Classical spins with off-diagonal terms on the sodalite net, with J₁, Γ₁ and J₂

The infinite sodalite net has sites (2,1,0), (1,2,0), (2,0,1), (0,2,1), (1,0,2), (0,1,2), repeated with periods (2,2,2), (2,−2,2) and (−2,2,2), with metric R² = x² + y² + z². Each site has a classical unit vector S in three dimensions, and each pair of class 1 has the energy J₁ S·S′ − Γ₁ n_αn_β(S_αS′_β + S_βS′_α) and each pair of class 2 has the energy J₂ S·S′. For the separation (x, y, z) from S to S′, n is the shortest integer vector along it, and α, β are the axes on which n is not zero.

class | R² | example | pairs per site
1 | 2 | (2,1,0) to (1,2,0) | 2
2 | 4 | (2,−1,0) to (2,1,0) | 1

Bound the ground-state energy per site, E₀, for (J₁, Γ₁, J₂) = (1, 5, 3), (3, −2, 1), (4, 5, −1) and (1, −2, −1).

Lower bounds given as decimals are rounded down. Gaps come from the printed bounds.

The Luttinger–Tisza method relaxes |S| = 1 on every site to ⟨|S|²⟩ = 1 on average. The energy is then a quadratic form in Fourier modes, so E₀ ≥ min λ(k), where λ is the lowest eigenvalue of Λ = ½ Σ M e^(ik·r), summed over the separations r from one sublattice to another, with M the matrix of a bond S·MS′. Here k·r = ux + vy + wz, and the sublattices are those of (0,1,2), (0,2,1), (1,0,2), (1,2,0), (2,0,1) and (2,1,0). The nonzero upper entries are
Λ(1x,2x) = Λ(1y,2y) = Λ(1z,2z) = Λ(5x,6x) = Λ(5y,6y) = Λ(5z,6z) = (1/2)J₁ e^(i(v−w))
Λ(1x,3x) = Λ(1y,3y) = Λ(1z,3z) = Λ(4x,6x) = Λ(4y,6y) = Λ(4z,6z) = (1/2)J₁ e^(i(u−v))
Λ(1x,3y) = Λ(1y,3x) = Λ(4x,6y) = Λ(4y,6x) = (1/2)Γ₁ e^(i(u−v))
Λ(1x,4x) = Λ(1y,4y) = Λ(1z,4z) = Λ(3x,6x) = Λ(3y,6y) = Λ(3z,6z) = (1/2)J₁ e^(i(−u−v))
Λ(1x,4y) = Λ(1y,4x) = Λ(3x,6y) = Λ(3y,6x) = −(1/2)Γ₁ e^(i(−u−v))
Λ(1x,5x) = Λ(1y,5y) = Λ(1z,5z) = Λ(2x,6x) = Λ(2y,6y) = Λ(2z,6z) = (1/2)J₁ e^(i(v+w))
Λ(1x,6x) = Λ(1y,6y) = Λ(1z,6z) = J₂ cos 2v
Λ(1y,2z) = Λ(1z,2y) = Λ(5y,6z) = Λ(5z,6y) = (1/2)Γ₁ e^(i(v−w))
Λ(1y,5z) = Λ(1z,5y) = Λ(2y,6z) = Λ(2z,6y) = −(1/2)Γ₁ e^(i(v+w))
Λ(2x,3x) = Λ(2y,3y) = Λ(2z,3z) = Λ(4x,5x) = Λ(4y,5y) = Λ(4z,5z) = (1/2)J₁ e^(i(−u−w))
Λ(2x,3z) = Λ(2z,3x) = Λ(4x,5z) = Λ(4z,5x) = −(1/2)Γ₁ e^(i(−u−w))
Λ(2x,4x) = Λ(2y,4y) = Λ(2z,4z) = Λ(3x,5x) = Λ(3y,5y) = Λ(3z,5z) = (1/2)J₁ e^(i(u−w))
Λ(2x,4z) = Λ(2z,4x) = Λ(3x,5z) = Λ(3z,5x) = (1/2)Γ₁ e^(i(u−w))
Λ(2x,5x) = Λ(2y,5y) = Λ(2z,5z) = J₂ cos 2w
Λ(3x,4x) = Λ(3y,4y) = Λ(3z,4z) = J₂ cos 2u

Symmetric points of the zone, with some exact eigenvalues, are:
k₁ = (0°, 0°, 0°): −2Γ₁ − J₂, −Γ₁ − J₂ (×3), Γ₁ − J₂ (×5), J₂ − J₁ (×6), 2J₁ + J₂ (×3)
k₂ = (90°, 0°, 0°): −Γ₁ − J₂ (×5), J₂ − 2J₁ (×3), Γ₁ − J₂ (×3), 2Γ₁ − J₂, J₁ + J₂ (×6)
k₃ = (45°, 45°, 0°): −Γ₁, −J₁, 0, J₁, Γ₁, and 13 more
k₄ = (45°, 45°, 45°): −J₁ − Γ₁, J₁ + Γ₁, and 16 more

For (1, 5, 3), the largest singular value of M is 6 in class 1 and 3 in class 2, so term by term E₀ ≥ −2·6 − 3 = −15.
In floating point, λ = −13, −8, −8.7738, −6 at the symmetric points. The least found is −13, at k₁. A grid of N steps along each reciprocal period misses at most B(2π/N)²/8, where B sums bounds on Λ's second derivatives in those phases. With B = 45/8, the grids N = 8, 64, 8192 (refined only where needed, in interval arithmetic) each have the least λ = −13, and so prove E₀ ≥ −13.44, −13.0068, −13.0001, in 3 s.
Noncoplanar spins with periods (2,2,2), (2,−2,2), (−2,2,2), pointing along [0,1,0] at (2,1,0); [−1,0,0] at (1,2,0); [0,0,−1] at (2,0,1); [0,0,1] at (0,2,1); [1,0,0] at (1,0,2); [0,−1,0] at (0,1,2), have energies per site, coupling by coupling, of (0, −10, −3) and E = −13. So −13.0001 ≤ E₀ ≤ −13. Relative to the size of the upper bound, the gaps were 15% (terms) and 0.00077% (Luttinger–Tisza, all from the grid and rounding).

For (3, −2, 1), the largest singular value of M is 5 in class 1 and 1 in class 2, so term by term E₀ ≥ −2·5 − 1 = −11.
Here λ = −3, −5, −5, −4.3589 at the symmetric points. The least found is −5, at k₂ and k₃. With B = 57/16, the grids N = 8, 64, 128 each have the least λ = −5, and so prove E₀ ≥ −5.28, −5.0043, −5.0011, in 40 s.
Collinear spins with periods (4,0,0), (0,4,0), (0,0,4), pointing along [0,0,1] at (2,1,0), (0,2,1), (1,0,2), (2,3,0), (3,0,2), (0,2,3); [0,0,−1] at (1,2,0), (2,0,1), (0,1,2), (3,2,0), (0,3,2), (2,0,3), have energies (−6, 0, 1) and E = −5. So −5.0011 ≤ E₀ ≤ −5. The gaps were 120% (terms) and 0.022% (Luttinger–Tisza, all from the grid and rounding).

For (4, 5, −1), the largest singular value of M is 9 in class 1 and 1 in class 2, so term by term E₀ ≥ −2·9 − 1 = −19.
Here λ = −9, −9, −9, −9 at the symmetric points. The least found is −9, at every k sampled. With B = 93/16, the grids N = 8, 32 each have the least λ = −9, and so prove E₀ ≥ −9.45, −9.029, in 10 s.
Noncoplanar spins with periods (2,2,2), (2,−2,2), (−2,2,2), pointing along [0,−1,0] at (2,1,0); [1,0,0] at (1,2,0); [0,0,1] at (2,0,1); [0,0,−1] at (0,2,1); [−1,0,0] at (1,0,2); [0,1,0] at (0,1,2), have energies (0, −10, 1) and E = −9. So −9.029 ≤ E₀ ≤ −9. The gaps were 111% (terms) and 0.32% (Luttinger–Tisza, all from the grid and rounding).

For (1, −2, −1), the largest singular value of M is 3 in class 1 and 1 in class 2, so term by term E₀ ≥ −2·3 − 1 = −7.
Here λ = −2, −3, −3, −2.6458 at the symmetric points. The least found is −3, at k₂ and k₃. With B = 39/16, the grids N = 8, 64, 128 each have the least λ = −3, and so prove E₀ ≥ −3.19, −3.0030, −3.0008, in 40 s.
Collinear spins with periods (4,0,0), (0,4,0), (0,0,4), pointing along [−1,0,0] at (2,1,0), (0,2,1), (1,0,2), (2,3,0), (3,0,2), (0,2,3); [1,0,0] at (1,2,0), (2,0,1), (0,1,2), (3,2,0), (0,3,2), (2,0,3), have energies (−2, 0, −1) and E = −3. So −3.0008 ≤ E₀ ≤ −3. The gaps were 133% (terms) and 0.027% (Luttinger–Tisza, all from the grid and rounding).